Boundary terms in a cluster bound for the Hubbard model of poly(2,6-naphthylene)

An infinite chain of C10H6 units is modelled by one π orbital on each of the sites A, B, C, D, E, F, G, L, M, O (carbon). Each cell's bonds, with the far end's cell offset in brackets, are of seven types:
  α: A–B, G–L, with t = 2.4
  β: A–F, E–G, with t = 2.4
  γ: B–C, L–M, with t = 2.4
  δ: C–D, M–O, with t = 2.4
  ζ: D–E, F–O, with t = 2.4
  θ: E–F, with t = 2.4
  ι: L–B(1), with t = 2.2
Coordination numbers are 2 for A, C, D, G, M and O, and 3 for B, E, F and L.

  H = −Σ_bonds t T_ij + Σ_sites (U/2) q_i²,

with T_ij = Σ_σ (c†_iσ c_jσ + h.c.) and q_i = n_i − 1. Here U = 6. Energies are in eV. There is n = 1 electron per site, and e is the ground-state energy per site.

Take the clusters I = A0 C0 D0 E0 F0 and II = G0 L0 M0 O0 B1, with sites numbered 1 to 5 in that order. Sites are named by position, so B1 is site B of cell 1. Which equalities between the means of equivalent operators raise their lower bound on e most, starting from equal weights?

Bounds are rounded outwards (lower ones down, upper ones up). Gaps and percentages come from the printed numbers.

Averaging a ground state over the lattice's symmetries keeps its energy and gives equivalent terms equal means. The equivalent sites are A ~ G, B ~ L, C ~ M, D ~ O and E ~ F. So if a cluster operator h has the same total coefficient, for each type of term, as one cell of H, then 10e = ⟨h⟩, which is at least the lowest level λ of h over all sectors of particle number and Sᶻ. Particle–hole symmetry makes a chemical potential unnecessary. A cluster's means refer to the lowest state of h, or to a mixture if there are several. Cluster I has the bonds β 15, δ 23, ζ 34, θ 45. Cluster II has the bonds α 12, γ 23, δ 34, ι 25. Equal weights on all their symmetric copies give
  h on I = −4.8(T_15 + T_34) − 2.4(T_23 + T_45) + 3(q_1² + q_2² + q_3² + q_4² + q_5²),
  h on II = −4.8(T_12 + T_23) − 2.4 T_34 − 2.2 T_25 + 3(q_1² + q_2² + q_3² + q_4² + q_5²),
and, adding the two λ, e ≥ −2.8344. The largest sector has 100 states. Some of the means that should agree are (uncertified)
  q_1² in I 0.355, q_1² in II 0.328;
  q_2² in I 0.094, q_3² in II 0.339;
  q_3² in I 0.374, q_4² in II 0.234;
  T_23 in I 0.683, T_34 in II 1.433;
  q_2² in II 0.409, q_5² in II 0.059.

Upper bounds come from trial states. Uncorrelated sites, filled at random so as to minimize just the on-site terms, have energy 0. A Hartree–Fock state (local spins up to 0.22, hardly any net spin) gives e ≤ −1.8797. Matrix-product states of bond dimension 16, 40 and 100 give e ≤ −2.0299, −2.0977 and −2.1040. A gap is the distance from a lower bound to −2.1040, relative to the energy 2.1040 gained over the uncorrelated sites.

If operators O₁ and O₂ are equivalent in the lattice, a multiple of O₁ − O₂ may be added to h, and the best one forces ⟨O₁⟩ = ⟨O₂⟩. We write S_i for the spin at i, X_ij = Σ_σ (c†_iσ c_jσ + h.c.)(n_i,−σ − ½), Y_ij = Σ_σ (c†_iσ c_jσ + h.c.)(n_i,−σ − n_j,−σ)², S_ij = ½ c†_i σ c_j + h.c. (σ being the Pauli matrices) and R_kij = c†_k↑ c†_k↓ (c_i↓ c_j↑ + c_j↓ c_i↑) + h.c. For the five types of operator whose means disagree most, among simple ones on up to three orbitals, imposing just the most violated relation gives
  Y_34 in II − Y_23 in I, with mean 0.774: e ≥ −2.7867;
  T_34 in II − T_23 in I, with mean 0.750: e ≥ −2.7919;
  T_13 in I − T_14 in II, with mean 0.436: e ≥ −2.8171;
  S_4·S_13 in II − S_3·S_12 in I, with mean 0.397: e ≥ −2.7738;
  q_2² T_13 in I − q_3² T_14 in II, with mean 0.357: e ≥ −2.7636.
Each step below makes such trials and keeps the best, reoptimizing all coefficients. An arrow is a translation, and ~ another symmetry.
step | O₁ | O₂ | their sites | ⟨O₁⟩, ⟨O₂⟩ before | both after | lower bound | its rise as a share of the starting gap
1 | q_2² T_13 in I | q_3² T_14 in II | C0 A0 D0 ~ M0 G0 O0 | −0.010, −0.367 | −0.071 | −2.7636 | 10%
2 | q_2² in II | q_5² in II | L0 ~ B1 | 0.402, 0.093 | 0.357 | −2.6896 | 10%
3 | S_2·S_3 in I | S_3·S_4 in II | C0 D0 ~ M0 O0 | −0.102, −0.388 | −0.207 | −2.6558 | 4.6%
4 | q_3² in II | q_2² in I | M0 ~ C0 | 0.367, 0.118 | 0.258 | −2.6176 | 5.2%
5 | q_3² in I | q_4² in II | D0 ~ O0 | 0.376, 0.161 | 0.337 | −2.5970 | 2.8%
6 | X_13 in II | X_12 in I | G0 M0 ~ A0 C0 | 0.126, −0.005 | 0.047 | −2.5852 | 1.6%
7 | q_1² in I | q_1² in II | A0 ~ G0 | 0.364, 0.276 | 0.331 | −2.5791 | 0.8%
8 | T_34 in II | T_23 in I | M0 O0 ~ C0 D0 | 1.287, 1.098 | 1.215 | −2.5727 | 0.9%
9 | X_31 in II | X_21 in I | M0 G0 ~ C0 A0 | 0.054, −0.017 | 0.014 | −2.5704 | 0.3%
10 | T_13 in I | T_14 in II | A0 D0 ~ G0 O0 | −0.320, −0.442 | −0.349 | −2.5665 | 0.5%
11 | R_312 in I | R_413 in II | D0 A0 C0 ~ O0 G0 M0 | −0.069, −0.122 | −0.075 | −2.5650 | 0.2%
12 | q_5² in I | q_4² in I | F0 ~ E0 | 0.346, 0.315 | 0.335 | −2.5640 | 0.1%
13 | S_1·S_3 in II | S_1·S_2 in I | G0 M0 ~ A0 C0 | 0.048, 0.013 | 0.026 | −2.5628 | 0.2%
14 | q_1 q_2 in I | q_1 q_3 in II | A0 C0 ~ G0 M0 | −0.003, −0.017 | −0.010 | −2.5623 | 0.1%
15 | S_3·S_12 in I | S_4·S_13 in II | D0 A0 C0 ~ O0 G0 M0 | 0.122, 0.098 | 0.116 | −2.5618 | 0.1%

At step 2 the largest mismatch, 0.467 between Y_34 in II and Y_23 in I, would have gained 0.0159, against 0.0740 for the one kept. Steps 1, 3, 6, 9, 10, 11, 13, 14 and 15 bring in operators that h did not contain. Rounded to three decimals, the final certificate adds to h
  0.098(q_2² T_13 in I − q_3² T_14 in II) + 2.708(q_2² in II − q_5² in II) + 1.882(S_2·S_3 in I − S_3·S_4 in II) + 2.809(q_3² in II − q_2² in I) + 2.435(q_3² in I − q_4² in II) + 1.077(X_13 in II − X_12 in I) + 0.939(q_1² in I − q_1² in II) + 0.848(T_34 in II − T_23 in I) + 1.717(X_31 in II − X_21 in I) + 0.568(T_13 in I − T_14 in II) + 0.417(R_312 in I − R_413 in II) + 0.787(q_5² in I − q_4² in I) + 0.652(S_1·S_3 in II − S_1·S_2 in I) + 0.765(q_1 q_2 in I − q_1 q_3 in II) + 0.429(S_3·S_12 in I − S_4·S_13 in II).
With 0, 1, 2, … electrons the lowest levels are about 16.33, 6.34, −3.13, −10.26, −15.999, −15.999, −15.999, −10.26, −3.13, 6.34, 16.33 on I; 13.67, 1.24, −7.78, −9.09, −9.618, −9.619, −9.618, −9.09, −7.78, 1.24, 13.67 on II. The proved minima give e ≥ [−15.9992 − 9.6186]/10 ≥ −2.5618.

Optimizing the weights of H's terms imposes 6 relations and gives −2.6161. Whole families, with P_ij = c†_i↑ c†_i↓ c_j↓ c_j↑ + h.c., add to that:
family | more relations | lower bound | share of that gap closed
+ S_i·S_j | 3 | −2.5882 | 5.4%
+ X_ij | 2 | −2.5924 | 4.6%
+ q_k² S_i·S_j | 3 | −2.5937 | 4.4%
+ q_k² T_ij | 2 | −2.5964 | 3.8%
+ S_k·S_ij | 1 | −2.6019 | 2.8%
+ P_ij | 3 | −2.6048 | 2.2%
+ q_i q_j | 3 | −2.6072 | 1.7%
+ Y_ij | 2 | −2.6105 | 1.1%
+ T_ij | 1 | −2.6116 | 0.9%
+ R_kij | 1 | −2.6142 | 0.4%
+ q_k T_ij | 1 | −2.6144 | 0.3%
+ the families on up to two orbitals together | 17 | −2.5616 | 11%
+ the families on up to three orbitals together | 25 | −2.5601 | 11%
The first eight families' largest mismatches at the optimized weights are S_2·S_3 in I −0.227 against S_3·S_4 in II −0.353; X_31 in II 0.096 against X_21 in I −0.086; q_1² S_2·S_3 in I −0.070 against q_1² S_3·S_4 in II −0.120; q_2² T_13 in I −0.023 against q_3² T_14 in II −0.220; S_4·S_13 in II 0.288 against S_3·S_12 in I 0.078; P_23 in I 0.156 against P_34 in II 0.122; q_3 q_4 in II −0.122 against q_2 q_3 in I −0.156; Y_13 in I −0.137 against Y_14 in II −0.344.
The family q_i² q_j², with three relations, gains next to nothing alone and has no row. The last row took 0.7 s from a warm start, and the 15 chosen relations reach 99.4% of its gain over their starting point.

The gap 0.4561 of the best bound splits among the terms of H by the difference of their uncertified means:
term | coefficient per site | mean in the bound | in the best trial state | part of the gap
q_i² on A and G | 0.6 | 0.328 | 0.322 | −0.004
q_i² on B and L | 0.6 | 0.365 | 0.351 | −0.008
q_i² on C and M | 0.6 | 0.307 | 0.325 | 0.011
q_i² on D and O | 0.6 | 0.349 | 0.321 | −0.017
q_i² on E and F | 0.6 | 0.339 | 0.366 | 0.016
T_ij on α bonds | −0.48 | 1.325 | 1.263 | 0.030
T_ij on β bonds | −0.48 | 1.775 | 1.036 | 0.355
T_ij on γ bonds | −0.48 | 1.063 | 1.044 | 0.009
T_ij on δ bonds | −0.48 | 1.238 | 1.347 | −0.052
T_ij on ζ bonds | −0.48 | 1.372 | 1.002 | 0.178
T_ij on θ bonds | −0.24 | 0.590 | 1.011 | −0.101
T_ij on ι bonds | −0.22 | 0.817 | 0.640 | 0.039

Result: −2.5601 ≤ e ≤ −2.1040 eV, a gap of 22%. The lower bound comes from adding the families on up to three orbitals together, by a separate certificate that is not shown. The best mean-field energy found, −1.8797, is too high by 0.2243 to 0.6804.